10 repelling beads joined by 10 springs

Classical beads a to j move in a plane. Each of the springs ab, bc, bj, cd, ci, de, ef, ei, fg, fh has the energy r²/2, and each of the 45 pairs of beads adds 1/r, r being their distance. Springs can cross. Enclose the lowest energy E₀.

Bounds are rounded outwards (lower ones down, upper ones up), the best c down, and energies in other dimensions up. Unless stated otherwise, gaps come from the printed bounds, and shares of the gap are rounded so that they add up.

For any w > 0, 1/r ≥ m(w) − wr²/2 with m = (3/2)w^(1/3), and equality at w = 1/r³. Giving each pair a weight w leaves Σ m(w) plus a quadratic form in the positions, with the matrix Ω = L − L(w), where L is the springs' graph Laplacian and L(w) that of the weights. So Ω ⪰ 0 proves E₀ ≥ Σ m(w).

Equal weights. The degrees are 1, 3, 3, 2, 3, 3, 1, 1, 2, 1, and det(λ − L) = λ(λ − 1)²(λ − 2)(λ − 5)(λ² − 4λ + 2)(λ³ − 7λ² + 12λ − 2). Its lowest nonzero root, 0.18639, must cover the eigenvalue 10w of L(w), so w = 0.01863 (rounded down) and E₀ ≥ 17.89.

Paths. There are 10, 12, 10, 5, 4, 4 pairs at graph distances D = 1, 2, 3, 4, 5, 6. Try w = c/D³. By Cauchy–Schwarz a pair's r² is at most D times the sum of r² along a shortest path, so it loads each spring there by c/D², shared equally among such paths. The loads, divided by c, are
bc ef: 1 + 4/4 + 5/9 + 3/16 + 4/25 + 4/36 = 3.0142
cd ci de ei: 1 + 2/4 + 3/9 + (5/2)/16 + 2/25 + 2/36 = 2.1251
ab bj fg fh: 1 + 2/4 + 2/9 + 1/16 + 1/25 + 2/36 = 1.8803
Loads up to 1 keep Ω ⪰ 0, so c ≈ 0.3318. The unrounded c gives m ≈ 1.0384, 0.5192, 0.3461, 0.2596, 0.2077, 0.1731 and E₀ ≥ 22.89. Testing Ω directly allows c = 0.4322, for 25.00.

Free weights. E is convex in the Gram matrix of the beads, so its minimum in 9 dimensions is easy to find, and its unrounded distances give the best w, here rounded down.
pairs | D | r | w | m | r in 2D
ab bj fg fh | 1 | 1.228 | 0.539 | 1.22073 | 1.23
bc ef | 1 | 1.576 | 0.255 | 0.95120 | 1.58
cd ci de ei | 1 | 1.303 | 0.451 | 1.15031 | 1.30
ac cj eg eh | 2 | 2.576 | 0.0585 | 0.58230 | 2.58
aj gh | 2 | 1.797 | 0.172 | 0.83419 | 1.79
bd bi df fi | 2 | 2.784 | 0.0463 | 0.53862 | 2.79
ce | 2 | 2.263 | 0.0862 | 0.66261 | 2.27
di | 2 | 1.293 | 0.462 | 1.15959 | 1.29
ad ai dg dh dj gi hi ij | 3 | 3.714 | 0.0195 | 0.40374 | 3.56–3.87
be cf | 3 | 3.840 | 0.0176 | 0.39018 | 3.84
ae cg ch ej | 4 | 4.763 | 0.00925 | 0.31488 | 4.77
bf | 4 | 5.416 | 0.00629 | 0.27689 | 5.42
af bg bh fj | 5 | 6.318 | 0.00396 | 0.23731 | 6.33
ag ah gj hj | 6 | 7.204 | 0.00267 | 0.20810 | 7.10–7.32
Ω has the diagonal 0.173, 1.543, 1.604, 0.465, 1.604, 1.543, 0.173, 0.173, 0.465, 0.173, and exact elimination finds only the positive pivots 0.173, 0.314, 0.478, 0.144, 0.218, 0.216, 0.0008, 0.0008, 0.0007. So E₀ ≥ 26.689. Weights of 14 digits (<0.01 s) give 26.6994, and with the best of 150 descents in 2D,
26.6994 ≤ E₀ ≤ 26.7054.

Relative to the upper bound, the gap is 33% with equal weights, 14% with paths, 6.4% with the best c and 0.022% with free weights. The relaxed optimum spans 4 dimensions (numerically), with Σx² = 67.5, 1.62, 1.62, 0.836 along its principal axes. The trial has Σx² = 67.7, 4.04. Of the gap, from unrounded values, 0.1% is the quadratic form Ω, and the tangents lose 99.9%, led by the rows of ad (95.6%) and ag (3.4%). The best energies found in 1D (29.6757) and in 3D (26.6997) obey the same bound.